Is there a gap in a chain of 3 species with biased exchange?

Each site of an infinite chain has the states |0⟩, |1⟩, |2⟩, and H = Σhᵢ, where hᵢ acts on 2 consecutive sites as 3P₁ + P₂, with orthogonal projectors on
P₁: 2|02⟩ − 3|20⟩
P₂: |12⟩ − 4|21⟩
Bound Δ, the infimum of the positive spectrum over all finite defects and domain walls between zero-energy states.

All bounds are rounded outwards (lower ones down, upper ones up). The percentage after “at least” comes from the printed bounds, and is rounded down.

The moves conserve the counts N(1) and N(2). Up to period 3, the repeating patterns on which no term acts are 0, 1, 2, 01, 001 and 011.

Upper bounds. H maps a finite defect in such patterns only to other shapes and positions of it, and any positive level among these is at least Δ (z is the Bloch phase per step, tried at ±1). A search of hundreds of defects for low levels gave these examples:
- …111 2 111… only hops, in steps of 1. On it 17H = 17 − 4z − 4z⁻¹. At z = 1 this is 9/17.
- …0101 2 0101… and …1010 2 1010… form a closed class, which travels in steps of 2. On it 221H = [[472,−52−306z⁻¹], [−52−306z,412]]. At z = 1 the lowest level is (442 − 2√32266)/221 ≤ 0.3745.
- …000 2 000… only hops, in steps of 1. On it 13H = 39 − 18z − 18z⁻¹. At z = 1 this is 3/13.

On 3 sites, h₁+h₂ splits the strings on which it acts into connected classes:
002 020 200 (and 1 more with this spectrum): [[12,−18,0], [−18,39,−18], [0,−18,27]]/13, eigenvalues 0, 21/13, 57/13
012 021 201: [[13,−52,0], [−52,412,−306], [0,−306,459]]/221, characteristic polynomial x(221x² − 884x + 471), eigenvalues 0, 0.633, 3.37
102 120 210: [[204,−306,0], [−306,472,−52], [0,−52,208]]/221, characteristic polynomial x(221x² − 884x + 636), eigenvalues 0, 0.941, 3.06
112 121 211 (and 1 more with this spectrum): [[1,−4,0], [−4,17,−4], [0,−4,16]]/17, eigenvalues 0, 13/17, 21/17

On 4 sites, h₁+h₂+h₃ has these lowest classes:
0012 0021 0201 2001: [[13,−52,0,0], [−52,412,−306,0], [0,−306,663,−306], [0,0,−306,459]]/221, characteristic polynomial x(2873x³ − 20111x² + 35091x − 12861), eigenvalues 0, 0.499, 1.99, 4.51
0112 0121 0211 2011: [[13,−52,0,0], [−52,221,−52,0], [0,−52,412,−306], [0,0,−306,459]]/221, characteristic polynomial x(3757x³ − 18785x² + 22827x − 7383), eigenvalues 0, 0.530, 1.10, 3.37
0122 0212 0221 2012 2021 2201: [[13,−52,0,0,0,0], [−52,425,−52,−306,0,0], [0,−52,412,0,−306,0], [0,−306,0,472,−52,0], [0,0,−306,−52,871,−306], [0,0,0,0,−306,459]]/221, eigenvalues 0, 0.527, 0.912, 1.98, 3.41, …

Lower bounds. Let εₘ be the least nonzero level of m consecutive terms with open ends. Terms more than 1 apart commute, so their products are ≥ 0, and ‖h‖ ≤ 3. Squaring the block and adding its translates, as Knabe did, then gives Δ ≥ (mεₘ − 3)/(m − 1), which no length below makes positive. Gosset and Mozgunov's weights j(m + 1 − j) on the terms give (ε₇ − 1/4) at m = 7. A semidefinite program also finds a γ for which H² − γH splits into positive m-term pieces and positive distant products, so Δ ≥ γ.
m | largest matrix | εₘ ≥ | in the class of | Gosset–Mozgunov | unknowns in the program | γ | seconds
2 | 3 | 0.6329 | 012 | none | 2 | 0.230769 | 0.03
3 | 6 | 0.4990 | 0012 | none | – | not run | 0.02
4 | 10 | 0.4277 | 00112 | none | – | not run | 0.04
5 | 20 | 0.3737 | 000112 | none | – | not run | 0.09
6 | 35 | 0.3409 | 0000112 | 0.0201 | – | not run | 0.2
7 | 70 | 0.3192 | 00000112 | 0.0692 | – | not run | 0.6

A short certificate, checked exactly, is M = {h₁,h₂} + ΣᵢΣ_P aᵢ(P) g(P) Pᵢ ≥ 0, where h = Σg(P) P:
projector | g | a₁, a₂ | g − Σa
P₁ | 3 | 18/13, 18/13 | 3/13
P₂ | 1 | 1/8, 67/104 | 3/13
The anticommutators have total weight 1 at distance 1, as in H², and farther terms commute and have products ≥ 0. So the translates of M add up to at most H² − (3/13)H, and Δ ≥ 3/13. On each class of connected states on which a term acts, M is
002 020 200 (and 1 more with this spectrum): [[216,−540,324], [−540,1350,−810], [324,−810,486]]/169, eigenvalues 0 (×2), 12.1
012 021 201: eigenvalues 0, 0.00759, 6.53
102 120 210: eigenvalues 0, 0.0326, 4.49
112 121 211 (and 1 more with this spectrum): eigenvalues 0, 0.0279, 0.852

The certificate meets the last defect's level, so Δ = 3/13 exactly. The level ε₇ exceeds Δ by at least 38%.